The best order of 5 unequal line charges in a quartic well

5 classical particles move on the x axis: 2 of kind A (charge q = 2, trap energy 0.5x⁴), 2 of kind B (charge q = 3, trap energy 0.75x⁴) and 1 of kind C (charge q = 6, trap energy 1.5x⁴). A pair at distance r adds −qq′ ln r. Find the order in the ground state, and enclose its energy E₀.

Bounds, including the cost of other orders, are rounded outwards (lower ones down, upper ones up), and the closest rival's energy down and its slack up. Percentages come from the printed bounds.

In a fixed order each pair energy is convex in x′ − x, so it lies above its tangent at trial positions, a constant force qq′/r. The particles then decouple. With G the net force on one from the others, minimizing qx⁴/4 − Gx gives E ≥ E_trial − Σ [qx⁴/4 − Gx + ¾(G⁴/q)^(1/3)] for that whole order. Take BBAAC at −1.96, −1.19, −0.33, 0.51, 1.66. For each later particle, a row gives the distance, the pair energy and the force on that particle.
B₁ | 0.77, 2.3523, 11.6883 | 1.63, −2.9315, 3.681 | 2.47, −5.4253, 2.4291 | 3.62, −23.1565, 4.9724
B₂ | 0.86, 0.9049, 6.9767 | 1.7, −3.1838, 3.5294 | 2.85, −18.8517, 6.3158
A₃ | 0.84, 0.6974, 4.7619 | 1.99, −8.2576, 6.0302
A₄ | 1.15, −1.6771, 10.4348
particle | G | qx³ | slack
B₁ | −22.7708 | −22.5886 | 0.00048
B₂ | −5.1336 | −5.0555 | 0.00024
A₃ | −0.1344 | −0.0719 | 0.0026
A₄ | 0.2856 | 0.2653 | 0.00013
C₅ | 27.7532 | 27.4458 | 0.00095
The rows' pair energies sum to −29.161 − 21.1306 − 7.5602 − 1.6771, and the trap adds 24.0022. The minimum for BBAAC is therefore in [−35.5312, −35.5267].

trial for BBAAC | lower | upper | gap/(Σ_pairs qq′)
equal spacing 0.9 from −2.1, matched to the equilibrium | −41.6 | −33.9 | 7.9%
equilibrium rounded to 0.1 | −35.86 | −35.43 | 0.44%
equilibrium rounded to 0.01 | −35.5312 | −35.5267 | 0.0046%
equilibrium rounded to 0.001 | −35.528277 | −35.528181 | 9.9×10⁻⁵%
Here Σ_pairs qq′ = 97.

The closest rival, BABAC, taken at −1.97, −1.32, −0.52, 0.5, 1.66, has the unbalanced forces 0.111, 0.106, −0.011, −0.086, 0.141, so it can't go below its energy less its slack, −35.189 − 0.004 = −35.193. Certifying all 16 orders (up to reflection) at their equilibria, in interval arithmetic, took 0.02 s.
rank | order | spacings | E, at least
1 | BBAAC | 0.77, 0.86, 0.85, 1.15 | −35.528197
2 | BABAC | 0.65, 0.80, 1.02, 1.16 | −35.189
3 | ABBAC | 0.63, 0.92, 1.02, 1.17 | −35.073
4 | BAABC | 0.65, 0.66, 0.99, 1.33 | −35.050
5 | ABABC | 0.63, 0.78, 1.00, 1.34 | −34.942
6 | AABBC | 0.52, 0.72, 1.16, 1.35 | −34.613
7 | ACABB | 0.93, 1.41, 0.91, 0.78 | −33.72
8 | ACBAB | 0.93, 1.61, 0.83, 0.66 | −33.32
9 | ABBCA | 0.64, 0.96, 1.62, 0.93 | −33.19
10 | BAACB | 0.67, 0.69, 1.45, 1.10 | −32.67
11 | ABACB | 0.65, 0.82, 1.47, 1.10 | −32.54
12 | AABCB | 0.53, 0.75, 1.65, 1.11 | −32.17
13 | AACBB | 0.54, 1.10, 1.59, 0.81 | −31.10
14 | BACAB | 0.68, 1.27, 1.27, 0.68 | −30.88
15 | ABCAB | 0.65, 1.41, 1.27, 0.68 | −30.71
16 | ABCBA | 0.65, 1.41, 1.41, 0.65 | −30.54
The first equilibrium's energy is at most −35.528196. So −35.528197 ≤ E₀ ≤ −35.528196, and the ground state is BBAAC. Any inequivalent order costs at least 0.33 more, about 0.34% of Σ_pairs qq′.